A lower bound from overlapping impurity models for an acyclic C₁₄H₁₆ cation in the Hubbard model

The neutral parent is C₁₄H₁₆, with the SMILES [CH2]C(=C)C=CC(=C)C=C(C=C)C([CH2])=C. Its 14 carbons, numbered in that order, have one π orbital each, and the 13 bonds are 1–2–3, 4–5–6–7, 8–9–10–11, 12–13, 2–4, 6–8, 9–12 and 12–14. The Hamiltonian is H = −t Σ hᵢⱼ + U Σ nᵢ↑nᵢ↓, where hᵢⱼ = Σσ (c†ᵢσ cⱼσ + h.c.) hops along a bond. Here t = 1 and U = 4, so energies are in units of t.

We bound E₀, the lowest energy of this finite lattice model with 13 π electrons, by writing H as small impurity models plus free electrons.

Bounds are rounded outwards (lower ones down, upper ones up). Gaps and their percentages come from the printed numbers.

The Hückel levels are ±2.184, ±1.924, ±1.584, ±1.191, ±0.679, ±0.371 and 0 (twice), so 13 free electrons leave an open shell, with one in the two orbitals at 0. The best determinant found gives −6.862 and a matrix-product state of bond dimension 320 gives E₀ ≤ −8.358. The difference, 1.496, serves as the correlation energy.

Let P be the spin-summed density matrix of free electrons at a temperature τ. For τ = 1, the best of seven tried for single atoms, the chemical potential is −0.20 and the occupations, each rounded from its full value, are 1.76, 1.70, 1.60, 1.46, 1.23, 1.08, 0.90 (×2), 0.72, 0.59, 0.40, 0.29, 0.21 and 0.17. In P, atom i is tied to just one other orbital, its bath fᵢ ∝ Σ Pᵢⱼcⱼ over j ≠ i. Since 4n↑n↓ = 2(n − 1)² + 2(n − 1), we take from H, for each atom, the two-orbital piece 2(nᵢ − 1)² − vΣσ(c†ᵢσfᵢσ + h.c.) + a(nᵢ − 1) + b(Σσ f†ᵢσfᵢσ − 1), with fᵢ normalized. What remains has no interaction, and the lowest energies of all the parts add up to a lower bound, although the fᵢ overlap. A piece's lowest energy is taken over all electron numbers. Below, fᵢ is row i of 100P, rounded and without its smallest entries, for the first of the equivalent atoms; v, a and b are tuned; and the slack is the piece's mean in the symmetry-averaged trial state less its bound.

atoms | fᵢ ∝ | v | a | b | energy ≥ | slack
1, 3 | 40c₂ − 3c₅ + 2c₃ | 0.38 | 0.83 | 0.18 | −0.2797 | 0.134
2 | 40c₁ + 40c₃ + 38c₄ − 2c₆ | 0.9 | 0.53 | 0.23 | −1.0668 | 0.169
4 | 41c₅ + 38c₂ − 3c₇ − 2c₈ | 0.52 | 0.79 | 0.25 | −0.4617 | 0.139
5 | 41c₄ + 38c₆ − 3c₁ − 3c₃ − 2c₉ | 0.64 | 0.79 | 0.2 | −0.6505 | 0.148
6 | 41c₇ + 38c₅ + 38c₈ − 2c₂ − 2c₁₀ − 2c₁₂ | 0.76 | 0.64 | 0.2 | −0.8351 | 0.189
7 | 41c₆ − 3c₄ − 2c₉ | 0.4 | 0.87 | 0.19 | −0.3043 | 0.128
8 | 38c₆ + 38c₉ − 3c₁₁ − 2c₄ − 2c₁₃ − 2c₁₄ | 0.58 | 0.85 | 0.21 | −0.5606 | 0.178
9 | 38c₈ + 38c₁₀ + 36c₁₂ − 2c₅ − 2c₇ | 0.67 | 0.86 | 0.32 | −0.6944 | 0.193
10 | 43c₁₁ + 38c₉ − 2c₆ − 2c₁₃ − 2c₁₄ | 0.66 | 0.62 | 0.14 | −0.6735 | 0.123
11 | 43c₁₀ − 3c₈ − 2c₁₂ | 0.44 | 0.8 | 0.22 | −0.3508 | 0.065
12 | 41c₁₃ + 41c₁₄ + 36c₉ − 2c₆ − 2c₁₁ | 0.9 | 0.47 | 0.16 | −1.0673 | 0.179
13, 14 | 41c₁₂ − 2c₈ − 2c₁₀ + 2c₁₄ | 0.4 | 0.83 | 0.2 | −0.3083 | 0.142

The 14 pieces add up to at least −7.841. H's one-body matrix less theirs has eigenvalues e = −1.584, −1.362, −1.121, −0.935, −0.872, −0.871, −0.869, −0.868 (twice), −0.865, −0.859, −0.822, −0.802 and −0.723, and the remainder is Σ e(n − 1) over those orbitals, plus (U/2)(13 − 14) = −2. With 13 electrons Σ e(n − 1) is at least −0.939, so E₀ ≥ −2 − 0.939 − 7.841 = −10.78. The 14 pieces' slacks add up to 2.063, which is 85% of the 2.422 between this and the upper bound.

With P unrounded, τ sets how far the baths reach. A piece can also be a bond with its baths (orthogonalized to it and each other), any one-body terms and tuned shares of U. Each bound is found and verified in about 0.2 s for atoms and 1.0 s for bonds, and gaps are shares of the correlation energy.

τ | neighbours' share of Σ Pᵢⱼ², i ≠ j | E₀ ≥ from 14 atoms | gap | E₀ ≥ from 13 bonds | gap
0.1 | 86% | −11.688 | 223% | −9.596 | 83%
0.2 | 91% | −11.421 | 205% | −9.582 | 82%
0.3 | 94% | −11.166 | 188% | −9.543 | 79%
0.5 | 97% | −10.867 | 168% | −9.416 | 71%
0.7 | 99% | −10.770 | 161% | −9.312 | 64%
1 | 99% | −10.760 | 161% | −9.263 | 60%
2 | 99.9% | −10.845 | 166% | −9.349 | 66%

At τ = 1, the 16 connected triples with their baths (up to six orbitals, 33 s) give E₀ ≥ −8.868, a gap of 34%. Without baths, the bounds and gaps are −15.869 (502%) for atoms, −12.833 (299%) for bonds, −10.583 (149%) for triples and −9.263 (60%) for connected sets of four. At best, −8.868 ≤ E₀ ≤ −8.358. At other U, the best of those temperatures give:

U | best determinant | E₀ ≤ | τ | E₀ ≥ from atoms | gap | τ | E₀ ≥ from bonds | gap
0.5 | −14.375 | −14.442 | 0.1 | −14.729 | 428% | 0.1 | −14.509 | 100%
1 | −12.897 | −13.165 | 0.2 | −13.897 | 273% | 0.1 | −13.356 | 71%
2 | −10.319 | −11.064 | 0.3 | −12.611 | 208% | 0.7 | −11.604 | 72%
8 | −4.230 | −5.769 | 2 | −8.822 | 198% | 2 | −7.150 | 90%